Quantum Max Cut on a triangulated polyhedron with 7 vertices

On 7 qubits, hᵢⱼ = (1 − SWAPᵢⱼ)/2 projects on a singlet. Bound the top eigenvalue λ of Σ hᵢⱼ over the 15 edges 1–2, 1–4, 1–6, 2–3, 2–4, 2–6, 2–7, 3–4, 3–7, 4–5, 4–6, 4–7, 5–6, 5–7, 6–7.

Bounds are rounded outwards (lower ones down, upper ones up). Percentages come from the printed bounds, and the share of λ that the matching achieves is rounded down.

Any state's score bounds λ from below. A maximum cut, {1,3,6,7} | {2,4,5}, misses 1–6, 2–4, 3–7, 4–5, 6–7, and scores 10/2 as a product state. Singlets on the matching 1–2, 3–7, 4–5 leave 1/4 on the other edges, and score 3 + 12/4 = 6.

From above, a star of d edges has Σh ≤ (d+1)/2, so the positive parts of 2⟨h⟩ − 1 form a fractional matching. Its dual, yᵢ + yⱼ ≥ 1 with y = 1/2 on every vertex, gives λ ≤ (15 + 3.5)/2 = 9.25.

Squares of Hermitian operators are nonnegative, and expand by h² = h and {hᵢⱼ, hᵢₖ} = (hᵢⱼ + hᵢₖ − hⱼₖ)/2. Images are under the 6 symmetries generated by (2 6)(3 5) and (1 3)(6 7).
  (8 − 3(h₁₄ + h₂₄ + h₃₄ + h₄₅ + h₄₆ + h₄₇))² ≤ 64 − 16.5(h₁₄ + h₂₄ + h₃₄ + h₄₅ + h₄₆ + h₄₇) − 4.5(h₁₂ + h₁₆ + h₂₃ + h₂₆ + h₂₇ + h₃₇ + h₅₆ + h₅₇ + h₆₇) (non-edges dropped), weight 2
  (3 − 2(h₁₂ + h₁₆ + h₂₆))² = 9 − 6(h₁₂ + h₁₆ + h₂₆), weight 4, 3 images
The weighted sum is ≥ 0, with constant 2×64 + 3×4×9 = 236. Dropping non-edges, each coefficient of −h should reach 33:
  1–2, 1–6, 2–3, 3–7, 5–6, 5–7: 2×4.5 + 4×6 = 33
  1–4, 3–4, 4–5: 2×16.5 = 33
  2–4, 4–6, 4–7: 2×16.5 = 33
  2–6, 2–7, 6–7: 2×4.5 + 4×6 = 33
So λ ≤ 236/33 < 7.1516.

Diagonalization certifies 6.68073 ≤ λ ≤ 6.68074. Measured from the lower end, the stars are 38% off and these squares 7.0%. At level k of a hierarchy, a semidefinite program finds the best sum of squares of degree-k polynomials in Paulis or swaps:
  Pauli level 1 (6 moments): λ ≤ 8.1375, 22% off
  swap level 1 (28 moments): λ ≤ 6.8222, 2.1% off
  Pauli level 2 (28 moments): λ ≤ 6.7860, 1.6% off
  swap level 2 (51 moments, 0.1 s): λ ≤ 6.68074, <0.001% off

Uncertified ⟨h⟩ at swap level 1 (in brackets, one of several top eigenstates, symmetrized), for one edge of each symmetry class: 0.51 (0.45) on 1–2, 0.60 (0.60) on 1–4, 0.19 (0.23) on 2–4, 0.46 (0.50) on 2–6. The relaxation puts 7.718 on the 21 pairs within {1…7}, where a total spin ≥ 1/2 allows (7 − 1)(7 + 3)/8 = 7.5. That constraint alone gives 6.7610, closing 43% of the gap.

Total spin 7/2 scores 0. For each lower total spin S, the top eigenvalue, and its bound from swap level 1 with ⟨hS²⟩ = S(S+1)⟨h⟩ imposed:
  S = 5/2, irrep [6,1], dimension 7 − 1 = 6: 3.5; bound 3.501
  S = 3/2, irrep [5,2], dimension 21 − 7 = 14: x/2 ≈ 5.651, where x² − 19x + 87 = 0; bound 5.656
  S = 1/2, irrep [4,3], dimension 35 − 21 = 14: x/2 ≈ 6.681, where x³ − 33x² + 357x − 1264 = 0; bound 6.734
Only S = 1/2 has a bound reaching λ.

By the printed squares alone, the matching achieves 6/7.1516 ≥ 83.8% of λ.